A Jastrow factor for the transverse-field Ising model on a tree of eight sites

Each site has a spin ½ with Pauli matrices X, Y, Z, and a string is a product of these. Enclose the lowest eigenvalue E₀ of
  (a) H = 2Z₁Z₂ + 2Z₂Z₃ + 2Z₃Z₄ + 2Z₃Z₅ + 2Z₅Z₆ + 2Z₅Z₇ + 2Z₇Z₈ − X₁ − 2X₂ − X₃ − 2X₄ − X₅ − 2X₆ − 2X₇ − X₈
  (b) H = 4Z₁Z₂ + 4Z₂Z₃ + 4Z₃Z₄ + Z₃Z₅ + Z₅Z₆ + 4Z₅Z₇ + 4Z₇Z₈ − X₁ − X₂ − X₃ − 2X₄ − 2X₅ − X₆ − 2X₇ − 2X₈

Bounds are rounded outwards (lower ones down, upper ones up). Percentages come from the rounded numbers as printed.

(a) Call a bond broken if its ZZ term is positive, and let ψ be the product of a factor x for each broken bond. No off-diagonal element of H is positive, so the least value of Hψ/ψ is a lower bound (Barta). Flipping a spin multiplies ψ by x for each of its bonds that breaks, and by 1/x for each that heals. Divide the size of each ZZ coupling into shares for its first and second site. Then Hψ/ψ is a sum over sites of a field term, the coefficient of X times those factors, and a bond term, the shares of the broken bonds minus those of the others. Each site can be minimized separately. Take
bond | x | shares of its two sites
1–2 | 1/2 | 3/4, 5/4
2–3 | 3/4 | 3/2, 1/2
3–4 | 1/2 | 1/2, 3/2
3–5 | 3/4 | 1, 1
5–6 | 1/2 | 1/2, 3/2
5–7 | 3/4 | 1/2, 3/2
7–8 | 1/2 | 5/4, 3/4
Each line names a site's bonds, and gives its field term plus its bond term for every pattern, in binary order with 1 for broken (00, 01, 10, 11 for two bonds):
  sites 1 (1–2) and 8 (7–8), x = (1/2), shares (3/4): −1/2 − 3/4, −2 + 3/4; least −5/4
  site 2 (1–2, 2–3), x = (1/2, 3/4), shares (5/4, 3/2): −3/4 − 11/4, −4/3 + 1/4, −3 − 1/4, −16/3 + 11/4; least −7/2
  site 3 (2–3, 3–4, 3–5), x = (3/4, 1/2, 3/4), shares (1/2, 1/2, 1): −9/32 − 2, −1/2, −9/8 − 1, −2 + 1, −1/2 − 1, −8/9 + 1, −2, −32/9 + 2; least −73/32
  sites 4 (3–4) and 6 (5–6), x = (1/2), shares (3/2): −1 − 3/2, −4 + 3/2; least −5/2
  site 5 (3–5, 5–6, 5–7), x = (3/4, 1/2, 3/4), shares (1, 1/2, 1/2): −9/32 − 2, −1/2 − 1, −9/8 − 1, −2, −1/2, −8/9 + 1, −2 + 1, −32/9 + 2; least −73/32
  site 7 (5–7, 7–8), x = (3/4, 1/2), shares (3/2, 5/4): −3/4 − 11/4, −3 − 1/4, −4/3 + 1/4, −16/3 + 11/4; least −7/2
So E₀ ≥ −5/4 − 7/2 − 73/32 − 5/2 − 73/32 − 5/2 − 7/2 − 5/4 = −305/16 = −19.0625.

For an upper bound, take these blocks side by side (unnormalized, with Z = 1 on ↑):
  |↑↑⟩ + 4|↑↓⟩ + |↓↑⟩ + |↓↓⟩ on sites 1 and 2, with ⟨X₁⟩ = ⟨X₂⟩ = 10/19, ⟨Z₂⟩ = ⟨Z₁Z₂⟩ = −15/19
  |↑↑⟩ + 7|↑↓⟩ + |↓↓⟩ on sites 3 and 5, with ⟨X₃⟩ = ⟨X₅⟩ = 14/51, ⟨Z₃⟩ = 49/51, ⟨Z₅⟩ = −49/51, ⟨Z₃Z₅⟩ = −47/51
  |↑⟩ + 2|↓⟩ on site 4, with ⟨X₄⟩ = 4/5, ⟨Z₄⟩ = −3/5
  2|↑⟩ + |↓⟩ on site 6, with ⟨X₆⟩ = 4/5, ⟨Z₆⟩ = 3/5
  |↑↑⟩ + 4|↑↓⟩ + |↓↑⟩ + |↓↓⟩ on sites 7 and 8, with ⟨X₇⟩ = ⟨X₈⟩ = 10/19, ⟨Z₇⟩ = 15/19, ⟨Z₇Z₈⟩ = −15/19
A term's mean is the product of its parts' means in the blocks. This gives ⟨H⟩ = 2·(−15/19) + 2·(−15/19)·(49/51) + 2·(49/51)·(−3/5) + 2·(−47/51) + 2·(−49/51)·(3/5) + 2·(−49/51)·(15/19) + 2·(−15/19) − 10/19 − 2·(10/19) − 14/51 − 2·(4/5) − 14/51 − 2·(4/5) − 2·(10/19) − 10/19 ≤ −17.2478.

Hence −19.0625 ≤ E₀ ≤ −17.2478, a gap of 11% of the trial energy's depth below the spectrum's mean (at 0). Numerically (uncertified) E₀ ≈ −17.4758, so the lower bound has 87% of the slack.

(b) Take
bond | x | shares of its two sites
1–2 | 1/5 | 9/4, 7/4
2–3 | 3/5 | 5/2, 3/2
3–4 | 1/3 | 3/2, 5/2
3–5 | 3/4 | 1/4, 3/4
5–6 | 3/5 | 1/2, 1/2
5–7 | 2/3 | 7/4, 9/4
7–8 | 1/3 | 3/2, 5/2
The site terms are
  site 1 (1–2), x = (1/5), shares (9/4): −1/5 − 9/4, −5 + 9/4; least −11/4
  site 2 (1–2, 2–3), x = (1/5, 3/5), shares (7/4, 5/2): −3/25 − 17/4, −1/3 + 3/4, −3 − 3/4, −25/3 + 17/4; least −437/100
  site 3 (2–3, 3–4, 3–5), x = (3/5, 1/3, 3/4), shares (3/2, 3/2, 1/4): −3/20 − 13/4, −4/15 − 11/4, −27/20 − 1/4, −12/5 + 1/4, −5/12 − 1/4, −20/27 + 1/4, −15/4 + 11/4, −20/3 + 13/4; least −41/12
  sites 4 (3–4) and 8 (7–8), x = (1/3), shares (5/2): −2/3 − 5/2, −6 + 5/2; least −7/2
  site 5 (3–5, 5–6, 5–7), x = (3/4, 3/5, 2/3), shares (3/4, 1/2, 7/4): −3/5 − 3, −27/20 + 1/2, −5/3 − 2, −15/4 + 3/2, −16/15 − 3/2, −12/5 + 2, −80/27 − 1/2, −20/3 + 3; least −11/3
  site 6 (5–6), x = (3/5), shares (1/2): −3/5 − 1/2, −5/3 + 1/2; least −7/6
  site 7 (5–7, 7–8), x = (2/3, 1/3), shares (9/4, 3/2): −4/9 − 15/4, −4 − 3/4, −1 + 3/4, −9 + 15/4; least −21/4
So E₀ ≥ −11/4 − 437/100 − 41/12 − 7/2 − 11/3 − 7/6 − 21/4 − 7/2 = −27.62.

For an upper bound, take these blocks side by side:
  6|↑↓⟩ + |↓↓⟩ on sites 1 and 2, with ⟨X₁⟩ = 12/37, ⟨X₂⟩ = 0, ⟨Z₂⟩ = −1, ⟨Z₁Z₂⟩ = −35/37
  |↑↑⟩ + 4|↑↓⟩ on sites 3 and 4, with ⟨X₃⟩ = 0, ⟨Z₃⟩ = 1, ⟨X₄⟩ = 8/17, ⟨Z₃Z₄⟩ = −15/17
  |↑↑⟩ + 6|↓↑⟩ + |↓↓⟩ on sites 5 and 7, with ⟨X₅⟩ = ⟨X₇⟩ = 6/19, ⟨Z₅⟩ = −18/19, ⟨Z₇⟩ = 18/19, ⟨Z₅Z₇⟩ = −17/19
  2|↑⟩ + |↓⟩ on site 6, with ⟨X₆⟩ = 4/5, ⟨Z₆⟩ = 3/5
  |↑⟩ + 4|↓⟩ on site 8, with ⟨X₈⟩ = 8/17, ⟨Z₈⟩ = −15/17
This gives ⟨H⟩ = 4·(−35/37) + 4·(−1) + 4·(−15/17) − 18/19 + (−18/19)·(3/5) + 4·(−17/19) + 4·(18/19)·(−15/17) − 12/37 − 2·(8/17) − 2·(6/19) − 4/5 − 2·(6/19) − 2·(8/17) ≤ −24.0214.

Hence −27.62 ≤ E₀ ≤ −24.0214, a gap of 15% of the trial energy's depth below the spectrum's mean (at 0). Numerically E₀ ≈ −24.3006, so the lower bound has 92% of the slack.